Casimir inequalities for the spin-1 Heisenberg chain with pendant triangles

Each cell n ∈ ℤ has spins aₙ, bₙ and cₙ of length 1 (ħ = 1), and

H = Σₙ [4 aₙ·aₙ₊₁ + 3 (aₙ·bₙ + aₙ·cₙ) + 6 bₙ·cₙ].

Bound the ground-state energy per cell, e, in exact rationals by adding angular momenta.

Bounds are rounded outwards (lower ones down, upper ones up). The gap and percentages come from the printed bounds, and the one after “at most” is rounded up.

Averaged over n, let x = ⟨aₙ·aₙ₊₁⟩, y = ⟨aₙ·bₙ + aₙ·cₙ⟩/2 and z = ⟨bₙ·cₙ⟩, so that e = 4x + 6y + 6z. A block here is two groups of spins, with one coupling inside each and one between them. The pairs in a group of total length A add up to [A(A + 1) − Σs(s + 1)]/2, and groups of lengths A ≥ B have a scalar product in [−B(A + 1), AB]. A block's lowest level, averaged over its images under the lattice's symmetries, is a linear inequality on the means, and a linear program combines these.

Single bonds give x ≥ −2, y ≥ −2 and z ≥ −2, so e ≥ −8 − 12 − 12 = −32.

Blocks of three spins:
- a₂·(a₁ + a₃) ≥ −1×(2 + 1), so x ≥ −3/2 (the last optimum had −2).
- With b₁ + c₁ of length 0, 1 or 2, a₁·(b₁ + c₁) + 2 b₁·c₁ is at least 0 − 4 = −4, −2 − 2 = −4 or −3 + 2 = −1, so y + z ≥ −2 (was −4).
Then e = 4x + 6(y + z) ≥ −6 − 12 = −18. An optimal point is x = −3/2, y = −1, z = −1. Such blocks of four, five or six gain nothing in x, y and z alone.

All two-group blocks of up to six among seven consecutive spins (ordered a₁, b₁, c₁, a₂, …), with 10 unknowns, stay at −18.

From above, take products of blocks in which two groups at full length are coupled to their least total spin. The projection theorem gives the moments, and a bond between blocks has their product. Periods of 1, 2 and 3 cells were searched.
- Single spins, repeated every two cells: point a₁, c₁, b₂ up and b₁, a₂, c₂ down. Then x = −1, y = (−2×1 + 2×1)/4 = 0 and z = −1, so e ≤ −10.
- Pairs, repeated every two cells: couple b₁ with c₁ to a singlet, so that ⟨b₁·c₁⟩ = −2; likewise b₂ with c₂; point a₁ up and a₂ down. Then x = −1, y = 0 and z = −2, so e ≤ −16.
- Up to five spins: nothing lower was found.

Numerically, locally translation-invariant density matrices on 7 spins certify e ≥ −18.00001 (0.5 s for the best cluster tried), and a matrix-product state of bond dimension 32 certifies e ≤ −17.605 (3 s). The gap between the rational bounds −18 and −16 is 2.00, about 11% of |e| ≈ 17.605. By the numerical bounds, the rational lower bound's own error is at most 20% of that gap.

The matrix-product state has x = −1.401, y = 0.000 and z = −2.000 (uncertified). Its excess over −18, which includes its own error, is the sum of each inequality's slack times its multiplier:

inequality | slack | multiplier | product
x ≥ −3/2 | 0.099 | 4 | 0.396
y + z ≥ −2 | 0.000 | 6 | 0.000

These products, from the rounded means, add up to 0.396.

With coupling J on the z bonds, e = 4x + 6y + Jz. Other blocks then matter too:
- With b₁ + c₁ of length 0, 1 or 2, 2 a₁·(b₁ + c₁) + b₁·c₁ is at least 0 − 2 = −2, −4 − 1 = −5 or −6 + 1 = −5, so 4y + z ≥ −5.
- a₂·(a₁ + b₂ + c₂ + a₃) ≥ −1×(4 + 1), so x + y ≥ −5/2.
- a₁·(b₁ + c₁ + a₂) ≥ −1×(3 + 1), so x + 2y ≥ −4.

J | optimal x, y, z | e ≥
0 to 1/2 | −1, −3/2, 1 | −13 + J
1/2 to 6 | −3/2, −1, −1 | −12 − J
6 to 16 | −3/2, 0, −2 | −6 − 2J